Frustrating spins 1 and 2 on a pair of edge-sharing tetrahedra

Sites 1…5 have spin s = 2; site 6 has spin s = 1. H = Σ J Sᵢ·Sⱼ over 11 bonds:
J = 1 on 1–3, 1–4, 1–5, 2–3, 2–4, 2–5, 5–6
J = x on 1–2, 1–6, 2–6, 3–4
As x rises from 0, bound the first point x* at which the ground state's total spin changes.

Bounds are rounded outwards (lower ones down, upper ones up), and the intercepts and slopes of the states' lines are rounded up. Percentages come from the printed bounds.

Write H = A + xB. For x ≤ 0, Lieb–Mattis applies to the sublattices {1,2,6} and {3,4,5}, of spins 2×2 + 1 = 5 and 3×2 = 6, so S = 1. Let E be the lowest energy with S = 1, and F that of the other 11 sectors. Certified diagonalization (<0.1 s) gives, at x = 0:
S | multiplets | energy ≥ | slope ⟨B⟩ ≤
0 | 45 | −26.568 | 7.880
1 | 126 | −30.531 | 11.867
2 | 180 | −29.325 | 10.843
3 | 199 | −27.307 | 9.707
4 | 185 | −24.212 | 9.685
The 7 sectors left out have energy ≥ −20.078.

Split B into solvable pieces, with S(…) summing spins:
  0.5 S(1,2,6)² ≥ 0
  S₃·S₄ ≥ −2×(2 + 1) = −6
Subtract the squares' s(s+1) terms, 1×6 + 0.5×2 = 7. So B ≥ −6 − 7 = −13. By Weyl, F ≥ −29.325 − 13x while E's state at x = 0 gives E ≤ −30.53 + 11.867x, so x* ≥ 1.205/24.867 ≥ 0.0484.

E and F are concave, so they lie above their chords and below their states' lines ⟨A⟩ + x⟨B⟩. The spin holds while one of E's lines is under F's chords, and has changed once one of F's lines is under E's chords. A coarse scan first finds the spin changed at x = 1, so start there.
x = 1: E ≥ −21.001 with line −17.199 − 3.8x, and F ≥ −22.001 (S = 2) with line −21.333 − 0.666x.
  −30.53 + 11.867x minus F's chord is −1.205 at 0 and 3.338 at 1, so x* ≥ 1×1.205/4.543 ≥ 0.26.
  −21.333 − 0.666x minus E's chord is 9.198 at 0 and −0.998 at 1, so x* ≤ 1×9.198/10.196 ≤ 0.91.
x = 0.5: E ≥ −24.635 with line −30.472 + 11.676x, and F ≥ −24.568 (S = 2) with line −28.578 + 8.022x.
  [0, 0.5] is safe: at worst, at 0.5, −24.634 < −24.568.
  −30.472 + 11.676x minus F's chord is −0.066 at 0.5 and 3.205 at 1, so x* ≥ 0.5 + 0.5×0.066/3.271 ≥ 0.51.
  −21.333 − 0.666x minus E's chord is 2.969 at 0.5 and −0.998 at 1, so x* ≤ 0.5 + 0.5×2.969/3.967 ≤ 0.88.
x = 0.7: E ≥ −22.319 with line −30.339 + 11.46x, and F ≥ −23.077 (S = 3) with line −25.739 + 3.805x.
  −30.472 + 11.676x minus F's chord is −0.066 at 0.5 and 0.7782 at 0.7, so x* ≥ 0.5 + 0.2×0.066/0.8442 ≥ 0.5156.
  −28.578 + 8.022x minus E's chord is 0.068 at 0.5 and −0.6436 at 0.7, so x* ≤ 0.5 + 0.2×0.068/0.7116 ≤ 0.5192.
x = 0.517: E ≥ −24.436 with line −30.4655 + 11.6627x, and F ≥ −24.4322 (S = 2) with line −28.5361 + 7.9383x.
  [0.5, 0.517] is safe: at worst, at 0.517, −24.435 < −24.433.
  −30.4655 + 11.6627x minus F's chord is −0.0036841 at 0.517 and 0.77539 at 0.7, so x* ≥ 0.517 + 0.183×0.0036841/0.7790741 ≥ 0.5178.
  −28.5361 + 7.9383x minus E's chord is 0.0040011 at 0.517 and −0.66029 at 0.7, so x* ≤ 0.517 + 0.183×0.0040011/0.6642911 ≤ 0.5182.

So 0.5178 ≤ x* ≤ 0.5182. The width is 0.077% of the lower end, and Weyl's bound reached 9.3% of that end. To first order in x, S = 0 would cross at (−26.568 + 30.531)/(11.867 − 7.88) ≈ 0.994. Classical spins start to cant near 0.400. Further diagonalization finds a ground state with S = 2 at x = 0.52; S = 2 or 3 (tied to rounding) at x = 1; S = 1 at x = 1.5 and 2; S = 1 or 2 (tied to rounding) at x = 3; S = 2 at x = 5 and 10.